CO₃²⁹⁺ as a puckered square: a lower bound from the local energy, built term by term

An electron moves around these fixed nuclei, with positions (x, y, z) in bohr:
  1: charge 6 at (0.304, 0, 0.099)
  2: charge 8 at (0.044, 0.26, −0.071)
  3: charge 8 at (0.044, −0.26, −0.071)
  4: charge 8 at (−0.216, 0, 0.099)
E is the ground-state energy. In atomic units, without the constant repulsion between the nuclei, H = −∇²/2 + V, where V is the sum over the nuclei of −(charge)/(distance from the nucleus). Write Δ for ∇².
A variational calculation with many Gaussians gives E ≈ −92.19 (computed). The task is to prove a lower bound without a basis set.

Terms that are alike share a coefficient, and are written as sums:
  Σ is over all the nuclei
  Σ_A is over nucleus 1
  Σ_B is over nuclei 2 and 3
  Σ_C is over nucleus 4
  Σ_K is over the pairs (1, 2) and (1, 3), 0.41 apart
  Σ_L is over the pairs (2, 4) and (3, 4), 0.41 apart
  Σ_M is over the pair (1, 4), 0.52 apart
  Σ_N is over the pair (2, 3), 0.52 apart
  Σ_T is over the triple (1, 2, 3)
  Σ_U is over the triples (1, 2, 4) and (1, 3, 4)
Inside a sum, a, b and d are the electron's distances from the first, second and third nucleus. So |∇a| = 1 and Δa = 2/a, and c = ∇a·∇b is the cosine of the angle between the directions to the two nuclei. Also r² = x² + y² + z².

The local energy of φ = exp(−S) is
  W = Hφ/φ = V + ΔS/2 − |∇S|²/2.
For any state ψ, integration by parts gives ⟨ψ|H − W|ψ⟩ = ∫|∇ψ − ψ∇φ/φ|²/2 ≥ 0, so E ≥ inf W (Barta's inequality). Here S must be finite inside the region. It may have cusps, but no kink across a surface, which would add a delta function to W. W is concave in the coefficients of S, so optimizing them is a convex problem with one constraint for each configuration, and only a few constraints are active. Adding a multiple of f to S changes W at the rate Δf/2 − ∇S·∇f. It can raise the best bound by at most its coefficient times the sum of these rates, weighted by the active constraints' Lagrange multipliers. Limits are for ε → 0⁺. Where W diverges, the constraint is that its leading coefficient is not negative, and the rates are those of that coefficient. The rates use the printed coefficients. Multipliers and optimized values are only computed. The multipliers add up to 1, apart from those where W diverges, and negligible ones are left out. “Proved” means that W ≥ the bound was verified for all configurations by interval arithmetic on boxes, with 1/r as a coordinate far away, and with each pole bounded through its coefficient. Proved bounds are rounded down, and the gaps and their percentages come from the bounds and E as printed.

Start with S = α Σ_A(a) + β Σ_B(a) + γ Σ_C(a), a product of orbitals on all the nuclei. W's poles at the nuclei must not be negative, so α ≥ 6, β ≥ 8 and γ ≥ 8. But far away all the ∇a are parallel, so |∇S|² tends to at least 900, and the best bound is only −450. S needs each cusp only near its own nucleus.

Each new term comes from a scan of simple ones, with additive constants sized from the variational calculation. Every candidate in turn is added, with all the coefficients roughly optimized, and one is picked by how close its bound comes to the computed E, with a penalty for a long formula. The other candidates shown are sampled afterwards, favouring those that gain, but leaving out any that beat it or nearly tie. Pairs of the candidates shown are tried too, though some may be skipped. A pair is kept only if it looks clearly better than those tried that include the term picked and have no tiny coefficient. The search also tries dropping a term that it added earlier, or changing any additive constant in it. These tries are reported only when they are adopted.

Round 1. About 330 candidates are tried for a term δf, including these:
  f = Σ_L(ln(0.1 + (a − b)²)), Δf = Σ_L(4(a − b)/(a(0.1 + (a − b)²)) − 4(a − b)/(b(0.1 + (a − b)²)) + 4(1 − c)/(0.1 + (a − b)²) + 8(a − b)²(c − 1)/(0.1 + (a − b)²)²).
  f = ln(0.5 Σ_A(exp(−4a)) + Σ_B(exp(−4a)) + Σ_C(exp(−4a))).
  f = (x³ − 3xy²)/(0.1 + r²)², Δf = −36x³/(0.1 + r²)³ + 108xy²/(0.1 + r²)³ + 24r²x³/(0.1 + r²)⁴ − 72r²xy²/(0.1 + r²)⁴.
  f = Σ_K(ln(0.1 + (a − b)²)), Δf = Σ_K(4(a − b)/(a(0.1 + (a − b)²)) − 4(a − b)/(b(0.1 + (a − b)²)) + 4(1 − c)/(0.1 + (a − b)²) + 8(a − b)²(c − 1)/(0.1 + (a − b)²)²).
  f = Σ_A(a²/(0.5 + a)), Δf = Σ_A(6/(0.5 + a) − 6a/(0.5 + a)² + 2a²/(0.5 + a)³).
  f = ln(Σ(exp(−15a))), for which, with m for the sum, ∇m = Σ((−15 exp(−15a))∇a), Δm = Σ((225 − 30/a) exp(−15a)) and Δf = Δm/m − |∇m|²/m².
With all the coefficients optimized again:
  f | best δ | bound
  Σ_L(ln(0.1 + (a − b)²)) | −1.2 | −148.0
  ln(0.5 Σ_A(exp(−4a)) + Σ_B(exp(−4a)) + Σ_C(exp(−4a))) | −3.2 | −95.6
  (x³ − 3xy²)/(0.1 + r²)² | no gain (meaning under about 1% of what is left to gain)
  Σ_K(ln(0.1 + (a − b)²)) | −1.4 | −166.7
  Σ_A(a²/(0.5 + a)) | −4.0 | −347.7
  ln(Σ(exp(−15a))) | −0.42 | −111.0
Keep ln(0.5 Σ_A(exp(−4a)) + Σ_B(exp(−4a)) + Σ_C(exp(−4a))), so that S = α Σ_A(a) + β Σ_B(a) + γ Σ_C(a) + δ ln(0.5 Σ_A(exp(−4a)) + Σ_B(exp(−4a)) + Σ_C(exp(−4a))).
With δ = −3.2, γ = −0.35, β = −0.64 and α = −0.1, E ≥ −95.8 is proved, which leaves a gap of 3.6 to the computed E.
At the optimum, the active constraints are:
  (1) (−0.163, 0, 0.186), 0.10 from nucleus 4: multiplier 0.42
  (2) (0.054, 0.227, −0.158), 0.094 from nucleus 2: multiplier 0.37
  (3) (−0.253, 0, 0.008), 0.098 from nucleus 4: multiplier 0.13
  (4) (0.03, 0, 0.03), 0.26 from nucleus 4: multiplier 0.08

Round 2. About 330 candidates are tried for a term ηf, including these:
  f = ln(Σ(exp(−15a))).
  f = ln(Σ_A(exp(−8a)) + Σ_B(exp(−8a)) + 2 Σ_C(exp(−8a))).
  f = √(0.1 + r²), Δf = 3/√(0.1 + r²) − r²/((0.1 + r²)√(0.1 + r²)).
  f = Σ_C(1/(0.1 + a²)), Δf = Σ_C(8a²/(0.1 + a²)³ − 6/(0.1 + a²)²).
  f = z²/(0.1 + r²)², Δf = 2/(0.1 + r²)² − 28z²/(0.1 + r²)³ + 24r²z²/(0.1 + r²)⁴.
  f = Σ_U(ln(a + b + d)).
  f = z/(0.1 + r²), Δf = 8r²z/(0.1 + r²)³ − 10z/(0.1 + r²)².
With all the coefficients optimized again:
  f | rates at (1), (2), (3), (4) | weighted sum | best η | bound
  ln(Σ(exp(−15a))) | −25, −33, −29, 59 | −22 | −0.0072 | −95.6
  ln(Σ_A(exp(−8a)) + Σ_B(exp(−8a)) + 2 Σ_C(exp(−8a))) | −8.8, −4.5, −11, 3.1 | −6.5 | −0.099 | −95.4
  √(0.1 + r²) | 0.095, −0.24, −0.18, 4.5 | 0.29 | 6.1 | −94.5
  Σ_C(1/(0.1 + a²)) | −84, 55, −91, −28 | −29 | −0.021 | −95.3
  z²/(0.1 + r²)² | −120, −68, 41, 81 | −64 | −0.0016 | −95.6
  Σ_U(ln(a + b + d)) | 0.49, −11, −11, 26 | −3.2 | −0.12 | −95.5
  z/(0.1 + r²) | −58, 51, 38, −21 | −2.2 | no gain
Keep √(0.1 + r²), so that S = α Σ_A(a) + β Σ_B(a) + γ Σ_C(a) + δ ln(0.5 Σ_A(exp(−4a)) + Σ_B(exp(−4a)) + Σ_C(exp(−4a))) + η√(0.1 + r²).
With η = 6, δ = −4, γ = −2.65, β = −2.93 and α = −1.3, E ≥ −94.6 is proved, which leaves a gap of 2.4.
At the optimum, the active constraints are:
  (1) (0.124, 0.217, −0.152), 0.12 from nucleus 2: multiplier 0.37
  (2) (−0.2, 0, 0.03), 0.071 from nucleus 4: multiplier 0.35
  (3) (−0.15, 0, 0.26), 0.17 from nucleus 4: multiplier 0.26
  (4) (0.44, 0, 0.05), 0.14 from nucleus 1: multiplier 0.02

Round 3. About 330 candidates are tried for a term ζf, including these:
  f = Σ_T(abd/(a + b + d)³).
  f = Σ_M(a/(a + b)), Δf = Σ_M(2/(a(a + b)) − 2(2 + c)/(a + b)² − 2a/(b(a + b)²) + 4a(1 + c)/(a + b)³).
  f = ln(Σ(exp(−8a))), for which, with m for the sum, ∇m = Σ((−8 exp(−8a))∇a), Δm = Σ((64 − 16/a) exp(−8a)) and Δf = Δm/m − |∇m|²/m².
  f = Σ_N((a − b)²), Δf = Σ_N(12 − 4a/b − 4b/a − 4c).
  f = Σ_B(√(0.01 + a²)), Δf = Σ_B(3/√(0.01 + a²) − a²/((0.01 + a²)√(0.01 + a²))).
With all the coefficients optimized again:
  f | rates at (1), (2), (3), (4) | weighted sum | best ζ | bound
  Σ_T(abd/(a + b + d)³) | −0.42, −0.063, −0.084, −0.50 | −0.21 | −0.21 | −94.42
  Σ_M(a/(a + b)) | 3.2, −11, 4.2, −3.3 | −1.6 | −0.030 | −94.43
  ln(Σ(exp(−8a))) | 10, −47, 32, 32 | −3.8 | −0.28 | −93.63
  Σ_N((a − b)²) | 2.1, 2.0, 1.3, 1.1 | 1.8 | 0.11 | −94.30
  Σ_B(√(0.01 + a²)) | 1.4, 7.2, −8.4, −12 | 0.61 | 0.12 | −94.39
Keep ln(Σ(exp(−8a))), so that S = α Σ_A(a) + β Σ_B(a) + γ Σ_C(a) + δ ln(0.5 Σ_A(exp(−4a)) + Σ_B(exp(−4a)) + Σ_C(exp(−4a))) + η√(0.1 + r²) + ζ ln(Σ(exp(−8a))).
With ζ = −0.3, η = 5.4, δ = −2.84, γ = −1.93, β = −2.18 and α = −0.84, E ≥ −93.67 is proved, which leaves a gap of 1.5.
At the optimum, the active constraints are:
  (1) (−0.24, 0, 0.023), 0.080 from nucleus 4: multiplier 0.33
  (2) (0.182, 0, −0.155), 0.28 from nucleus 1: multiplier 0.31
  (3) (0.05, 0.18, 0.14), 0.23 from nucleus 2: multiplier 0.2
  (4) (0.116, 0.263, −0.014), 0.092 from nucleus 2: multiplier 0.16

Round 4. About 320 candidates are tried for a term κf, including these:
  f = ln(Σ(a)), for which, with m for the sum, ∇m = Σ((1)∇a), Δm = Σ(2/a) and Δf = Δm/m − |∇m|²/m².
  f = Σ_L((a − b)²/(a + b)²), Δf = Σ_L(4(a − b)/(a(a + b)²) − 4(a − b)/(b(a + b)²) + 4(1 − c)/(a + b)² − 4(a − b)²/(a(a + b)³) − 4(a − b)²/(b(a + b)³) + 12(1 + c)(a − b)²/(a + b)⁴).
  f = ln(Σ_A(exp(−4a)) + 2 Σ_B(exp(−4a)) + Σ_C(exp(−4a))).
  f = ln(Σ_A(exp(−6a)) + 1.5 Σ_B(exp(−6a)) + Σ_C(exp(−6a))).
With all the coefficients optimized again:
  f | rates at (1), (2), (3), (4) | weighted sum | best κ | bound
  ln(Σ(a)) | −0.67, −3.8, −2.2, 0.19 | −1.8 | −0.18 | −93.35
  Σ_L((a − b)²/(a + b)²) | −4.2, 0.98, 8.4, 0.92 | 0.75 | no gain
  ln(Σ_A(exp(−4a)) + 2 Σ_B(exp(−4a)) + Σ_C(exp(−4a))) | −3.7, 6.5, 5.8, −5.8 | 1.0 | 0.13 | −93.58
  ln(Σ_A(exp(−6a)) + 1.5 Σ_B(exp(−6a)) + Σ_C(exp(−6a))) | −11, 14, 11, −10 | 1.3 | 0.18 | −93.55
Keep ln(Σ(a)), so that S = α Σ_A(a) + β Σ_B(a) + γ Σ_C(a) + δ ln(0.5 Σ_A(exp(−4a)) + Σ_B(exp(−4a)) + Σ_C(exp(−4a))) + η√(0.1 + r²) + ζ ln(Σ(exp(−8a))) + κ ln(Σ(a)).
With κ = −0.18, ζ = −0.28, η = 5.6, δ = −2.93, γ = −1.9, β = −2.15 and α = −0.77, E ≥ −93.4 is proved, which leaves a gap of 1.2.
At the optimum, the active constraints are:
  (1) (0.06, 0.14, 0.08), 0.19 from nucleus 2: multiplier 0.39
  (2) (−0.32, 0, −0.03), 0.17 from nucleus 4: multiplier 0.34
  (3) (0.11, 0.25, −0.03), 0.078 from nucleus 2: multiplier 0.11
  (4) (−0.216, 0, 0.042), 0.057 from nucleus 4: multiplier 0.09
  (5) (−0.09, 0, 0.37), 0.30 from nucleus 4: multiplier 0.05
  (6) (0.051, 0.25, −0.062), 0.015 from nucleus 2: multiplier 0.02

Round 5. About 310 candidates are tried for a term νf, including these:
  f = Σ_K(ln(0.01 + (a − b)²)), Δf = Σ_K(4(a − b)/(a(0.01 + (a − b)²)) − 4(a − b)/(b(0.01 + (a − b)²)) + 4(1 − c)/(0.01 + (a − b)²) + 8(a − b)²(c − 1)/(0.01 + (a − b)²)²).
  f = y²/√(0.03 + r²), Δf = −7y²/((0.03 + r²)√(0.03 + r²)) + 3r²y²/((0.03 + r²)²√(0.03 + r²)) + 2/√(0.03 + r²).
  f = (x³ − 3xy²)/(0.1 + r²)².
  f = y²/√(0.1 + r²), Δf = −7y²/((0.1 + r²)√(0.1 + r²)) + 3r²y²/((0.1 + r²)²√(0.1 + r²)) + 2/√(0.1 + r²).
  f = ln(Σ_A(exp(−10a)) + Σ_B(exp(−10a)) + 0.03 Σ_C(exp(−10a))).
With all the coefficients optimized again:
  f | rates at (1), (2), (3), (4), (5), (6) | weighted sum | best ν | bound
  Σ_K(ln(0.01 + (a − b)²)) | −18, −71, −100, −95, 11, −320 | −57 | no gain
  y²/√(0.03 + r²) | −0.060, 2.7, −2.2, 3.6, 2.4, 1.4 | 1.1 | 0.033 | −93.33
  (x³ − 3xy²)/(0.1 + r²)² | 27, 63, 73, 56, −0.30, 49 | 46 | 0.0080 | −93.25
  y²/√(0.1 + r²) | 0.88, 2.2, −1.3, 2.6, 2.0, 2.7 | 1.3 | 0.044 | −93.32
  ln(Σ_A(exp(−10a)) + Σ_B(exp(−10a)) + 0.03 Σ_C(exp(−10a))) | 3.2, 58, −45, −9.8, 63, −580 | 6.7 | 0.017 | −93.27
Keep (x³ − 3xy²)/(0.1 + r²)², so that S = α Σ_A(a) + β Σ_B(a) + γ Σ_C(a) + δ ln(0.5 Σ_A(exp(−4a)) + Σ_B(exp(−4a)) + Σ_C(exp(−4a))) + η√(0.1 + r²) + ζ ln(Σ(exp(−8a))) + κ ln(Σ(a)) + ν(x³ − 3xy²)/(0.1 + r²)².
With ν = 0.008, κ = −0.2, ζ = −0.23, η = 5, δ = −3, γ = −1.7, β = −1.96 and α = −0.66, E ≥ −93.3 is proved, which leaves a gap of 1.1.

Round 6. About 300 candidates are tried for a term τf, including these:
  f = ln(Σ_A(exp(−8a)) + 10 Σ_B(exp(−8a)) + Σ_C(exp(−8a))).
  f = ln(Σ(exp(−15a))).
  f = Σ_K(ln(0.03 + (a − b)²)), Δf = Σ_K(4(a − b)/(a(0.03 + (a − b)²)) − 4(a − b)/(b(0.03 + (a − b)²)) + 4(1 − c)/(0.03 + (a − b)²) + 8(a − b)²(c − 1)/(0.03 + (a − b)²)²).
  f = Σ_N(ln(0.1 + (a − b)²)), Δf = Σ_N(4(a − b)/(a(0.1 + (a − b)²)) − 4(a − b)/(b(0.1 + (a − b)²)) + 4(1 − c)/(0.1 + (a − b)²) + 8(a − b)²(c − 1)/(0.1 + (a − b)²)²).
  f = z/(0.1 + r²).
  f = Σ_L(a/(a + b)), Δf = Σ_L(2/(a(a + b)) − 2(2 + c)/(a + b)² − 2a/(b(a + b)²) + 4a(1 + c)/(a + b)³).
With all the coefficients optimized again:
  f | best τ | bound
  ln(Σ_A(exp(−8a)) + 10 Σ_B(exp(−8a)) + Σ_C(exp(−8a))) | 0.018 | −93.10
  ln(Σ(exp(−15a))) | 0.012 | −93.15
  Σ_K(ln(0.03 + (a − b)²)) | 0.0062 | −93.01
  Σ_N(ln(0.1 + (a − b)²)) | 0.012 | −93.08
  z/(0.1 + r²) | 0.0040 | −93.20
  Σ_L(a/(a + b)) | no gain
Keep Σ_K(ln(0.03 + (a − b)²)), so that S = α Σ_A(a) + β Σ_B(a) + γ Σ_C(a) + δ ln(0.5 Σ_A(exp(−4a)) + Σ_B(exp(−4a)) + Σ_C(exp(−4a))) + η√(0.1 + r²) + ζ ln(Σ(exp(−8a))) + κ ln(Σ(a)) + ν(x³ − 3xy²)/(0.1 + r²)² + τ Σ_K(ln(0.03 + (a − b)²)).
With τ = 0.006, ν = 0.012, κ = −0.2, ζ = −0.24, η = 5, δ = −2.995, γ = −1.714, β = −1.99 and α = −0.67, E ≥ −93.04 is proved, which leaves a gap of 0.85.

In all, S = −0.67 Σ_A(a) − 1.99 Σ_B(a) − 1.714 Σ_C(a) − 2.995 ln(0.5 Σ_A(exp(−4a)) + Σ_B(exp(−4a)) + Σ_C(exp(−4a))) + 5√(0.1 + r²) − 0.24 ln(Σ(exp(−8a))) − 0.2 ln(Σ(a)) + 0.012(x³ − 3xy²)/(0.1 + r²)² + 0.006 Σ_K(ln(0.03 + (a − b)²))
gives E ≥ −93.04. The gap is 0.92% of the binding energy, −E.